Delsarte–Yudin and Cohn–Woo three-point bounds for 38 axes on ℝP⁷ with the Gaussian core exp(−6r²)

N = 38 undirected axes in ℝ⁸ act as classical particles. Two at an angle θ have the distance r = sin θ. The energy E sums exp(−6r²) over all 703 pairs, and E₀ is its minimum.

Bounds are rounded outwards (lower ones down, upper ones up). The percentages that pairs and triples leave or close come from the printed bounds, and shares of the slack are rounded so that they add up.

With t = cos²θ, a pair has f(t) = exp(6t − 6). The zonal polynomials of ℝP⁷ are P₁ = (8t − 1)/7, P₂ = (40t² − 20t + 1)/21, P₃ = (896t³ − 840t² + 180t − 5)/231, P₄ = (3840t⁴ − 5376t³ + 2240t² − 280t + 5)/429, … By the addition theorem, each structure factor S_k = 1 + (1/19) Σ_pairs P_k(t) is a sum of squares. For h = Σ c_k P_k,
E = 722 c₀ − 19 h(1) + Σ_pairs (f − h) + 19 Σ_(k≥1) c_k S_k,
so E₀ ≥ 722 c₀ − 19 h(1) if h ≤ f and c₁, c₂, … ≥ 0.

Where should h touch f? The uniform moments are ⟨t^j⟩ = 1/8, 3/80, 1/64, … If S₁ to S_m vanished, a particle's 37 partners would have Σ t^j = 38⟨t^j⟩ − 1 = 15/4, 17/40, −13/32, … up to j = m. Rule m, the Gauss or Radau quadrature for these sums, puts w partners at each root t of a polynomial. As f's derivatives are nonnegative, its Hermite interpolant there is an h ≤ f. Each has c_k ≥ 0, and proves E₀ ≥ 19 Σ w f. The last column is the rule's own 1 + Σ w P_(m+1)(t), which no real configuration can make negative. All entries are calculated from the unrounded t and w.
m | polynomial | t (w) | f(t) | lower bound | S_(m+1)
1 | 148t − 15 | 0.101 (37) | 0.004553 | 3.201 | −0.086
2 | t(150t − 17) | 0 (3.91), 0.113 (33.09) | 0.002479, 0.004893 | 3.2601 | 1.8
At m = 3, 40t² + 400t − 41 has a root outside (0, 1). Rule 2 has S₄ = 0.65, S₅ = 1.1, S₆ = 1.1, S₇ = 0.88, S₈ = 1.1, and nothing negative up to k = 14, so by duality those degrees add nothing.

For an explicit h of degree 2, round the nodes to 0, 0.1, 0.1 (doubled where h is tangent). Calculated unrounded and shown to 7 decimals, f's divided differences are
order 0: 0.0024788, 0.0045166, 0.0045166
order 1: 0.0203783, 0.0270995
order 2: 0.067212
h = 0.0024788 + 0.0203783t + 0.067212t(t − 0.1)
= 0.0024788 + 0.0136571t + 0.067212t²
= 0.0067063 + 0.0413552 P₁ + 0.0352863 P₂.
Here f − h = t(t − 0.1)² f⁽³⁾(ξ)/6 ≥ 0, h(1) = 0.0833478 and E₀ ≥ 3.258.

Could real particles follow rule 2? Call its shells A, B. The polynomials ℓ_a = Σ ℓ_ak P_k that are 1 on shell a and 0 on the others are −0.1029 − 7.7206 P₁, 1.1029 + 7.7206 P₁. Sums of their products would be uniform averages, so a pair in shell c, at t, would carry 38 Σ ℓ_ak ℓ_bk P_k(t)/n_k − ℓ_a(1)δ_bc − ℓ_b(1)δ_ac triangles with the other sides a and b, where n_k = 1, 35 counts harmonics. The table uses the unrounded t and ℓ.
ab on c | Gram determinant (best signs) | count
AA on A | 1 | 6.804
AB on A | 0.887 | −3.893
BB on A | 0.773 | 36.981
AA on B | 0.887 | −0.46
AB on B | 0.773 | 4.372
BB on B | 0.736 | 27.716
The count is negative for AB on A and AA on B.

For three distinct particles x, y, z let u = x·y, v = x·z, p = y·z − uv and q = (1 − u²)(1 − v²). The zonal polynomials of the azimuths about x become Q₀ = 1, Q₁ = p, Q₂ = (7p² − q)/6, Q₃ = (3p³ − pq)/2, Q₄ = (33p⁴ − 18p²q + q²)/16, Q₅ = (143p⁵ − 110p³q + 15pq²)/48, … Averaged over triples, for i, j of the parity of k, M_k[i, j] = 36⟨u^i v^j Q_k⟩ + ⟨u^(i+j) (1 − u²)^k⟩ is positive semidefinite, by the same addition theorem, and the Gram determinant requires q ≥ p². A semidefinite program adds this up to total degree D, and interval arithmetic verifies its bound (D = 24 lost precision and is left out).
D | moments | nearest shells t (w) with w > 0.06, uncertified | lower bound | seconds
8 | 14 | 0 (3.6), 0.11 (31.7), 0.16 (1.6) | 3.2617 | 0.1
12 | 33 | 0 (0.3), 0.02 (5), 0.11 (28.2), 0.14 (3.5) | 3.2648 | 0.4
16 | 63 | 0 (2.8), 0.08 (12.1), 0.12 (22) | 3.2652 | 1.8
20 | 107 | 0 (2.8), 0.08 (12.1), 0.12 (22) | no gain | 3.3

The best of 1000 numerical descents has, numerically, 4 kinds of site (16 + 12 + 8 + 2), with t from 0 to 0.182. Its verified energy gives 3.2652 ≤ E₀ ≤ 3.3032. Pairs alone leave 1.3% of the upper bound. Triples close 3.7% of that at D = 8, 10.9% at D = 12, 11.8% at D = 16 and 11.8% at D = 20, leaving 1.2%.

At D = 12 the gain over pairs (uncertified) falls to 13% without M₁, 30% without M₂ and under 1% without M₃. It stays above 95% without any one of q ≥ p², M₀, M₄ and M₅. These tests don't cover the other constraints. At D = 16, S₁ to S₄ are 0, 0.0019, 1.8, 0.64 in the relaxed optimum (where 0 means under 10⁻⁴) and 0.0013, 0.045, 1.7, 0.68 in the trial. On the trial, the certificate's slack comes from M₄ (34%), M₃ (24%), penalized triangles (22%), M₂ (17%) and smaller terms (3%). No pair's slack can exceed the gap, so interval bounds on it show that a ground state has every r ≥ 0.32.